Li²⁺ in a spherical cavity: local-energy bounds

In atomic units, H = −½∇² − 3/r acts in the 3D continuum region r < 3, with ψ = 0 at r = 3. Bound E, the lowest level with ℓ = 3, from both sides. Levels are counted within that sector.

Bounds, including intermediate ones, are rounded outwards (lower ones down, upper ones up). Gaps and shortfalls come from the printed numbers.

Removing the wall at r = 3 lowers every level, to the Coulomb level n = 3 + 1 = 4, so E ≥ −3²/(2·4²) ≥ −0.2813. A share 0.32 of the kinetic energy holds −3/r above its level n = 4, −(9/32)/0.32. The other 0.68 sees the empty cavity, whose lowest level exceeds 2.712, so E ≥ 0.68·2.712 − (9/32)/0.32 ≥ 0.9652. The tangent 3/r ≤ 3/r² + 3/4 turns the empty cavity's Bessel order 7/2 into 5/2. That function's first positive zero exceeds 5.763, so E ≥ 5.763²/18 − 3/4 ≥ 1.095.

Put r = 3x and write the radial function as r³ f(x). On 0 < x < 1,
  Hf = [−x f″ − 8f′ − 18f]/(18x).
The boundary condition is f(1) = 0. If f > 0 inside, E lies between the extremes of the local energy e = Hf/f (Barta). For e to stay finite, f needs f′(0) = −(9/4)f(0) (the cusp) and f″(1) = −8f′(1).

Degree 3 allows:
  f = (1 − x)(8 − 10x + 3x²) = 8 − 18x + 13x² − 3x³,
  f′ = −18 + 26x − 9x²,
  f″ = 26 − 18x,
  18x·Hf = 90x − 144x² + 54x³,
  e = (5 − 3x)/(8 − 10x + 3x²).
Expand both polynomials in x^j(1 − x)^(2 − j):
j | numerator | denominator | ratio
0 | 5 | 8 | 0.63
1 | 7 | 6 | 1.17
2 | 2 | 1 | 2.00
The denominators are positive, so f has no other zero and e is a weighted mean of the ratios. Rows 0 and 2, rounded outwards, prove 0.62 ≤ E ≤ 2.00.

Degree 8 does better:
  f = (1 − x)(488 − 610x − 77x² + 364x³ − 57x⁴ − 118x⁵ + 64x⁶ − 10x⁷) = 488 − 1098x + 533x² + 441x³ − 421x⁴ − 61x⁵ + 182x⁶ − 74x⁷ + 10x⁸,
  f′ = −1098 + 1066x + 1323x² − 1684x³ − 305x⁴ + 1092x⁵ − 518x⁶ + 80x⁷,
  f″ = 1066 + 2646x − 5052x² − 1220x³ + 5460x⁴ − 3108x⁵ + 560x⁶,
  18x·Hf = 10170x − 22824x² + 10586x³ + 11238x⁴ − 13098x⁵ + 3976x⁶ + 132x⁷ − 180x⁸,
  e = (5085 − 6327x − 1034x² + 4585x³ − 1964x⁴ + 24x⁵ + 90x⁶)/(4392 − 5490x − 693x² + 3276x³ − 513x⁴ − 1062x⁵ + 576x⁶ − 90x⁷).
Expand both polynomials in x^j(1 − x)^(7 − j):
j | numerator | denominator | ratio
0 | 5085 | 4392 | 1.15779
1 | 29268 | 25254 | 1.15895
2 | 67789 | 58599 | 1.15683
3 | 82485 | 71181 | 1.15881
4 | 57471 | 49581 | 1.15913
5 | 23182 | 20007 | 1.15869
6 | 5049 | 4356 | 1.15909
7 | 459 | 396 | 1.15909
Rows 2 and 4, rounded outwards, prove 1.15682 ≤ E ≤ 1.15914. Subdivision sharpens that to 1.15778 ≤ E ≤ 1.15910, with e least at x = 0.

The next level in the sector is Δ ≈ 2.97 higher. Polynomials fitted to flatten e about a numerical solution's energy, checked exactly, give:
degree | lower | upper | gap/Δ | seconds
5 | 1.137 | 1.179 | 0.014 | 0.007
7 | 1.1580 | 1.1594 | 4.7e-4 | 0.01
9 | 1.158671 | 1.158692 | 7.1e-6 | 0.01
11 | 1.15868087 | 1.15868106 | 6.4e-8 | 0.02

At E ≈ 1.1587 the eigenfunction's series begins 1 − 2.25x + 1.09x² + 0.909x³ − 0.889x⁴ − 0.0493x⁵, and f/488 begins 1 − 2.25x + 1.09x² + 0.904x³ − 0.863x⁴ − 0.125x⁵. The printed f of degree 8 has ⟨r⟩ ≈ 1.972, against 1.972 for the eigenfunction (both uncertified). Its bounds are 4.4e-4 Δ apart, while its mean energy is only 6.1e-9 Δ above E (from unrounded values). The comparison bounds fall short of the best upper bound by 0.48 Δ (free atom), 0.065 Δ (shared kinetic energy) and 0.021 Δ (inverse-square tangent).

Local-energy bounds on the same level as the outer wall moves:
outer wall's r | lower | upper
2.1 | 3.3342 | 3.3343
2.7 | 1.6271 | 1.6272
3 | 1.1586 | 1.1587
3.9 | 0.3990 | 0.3991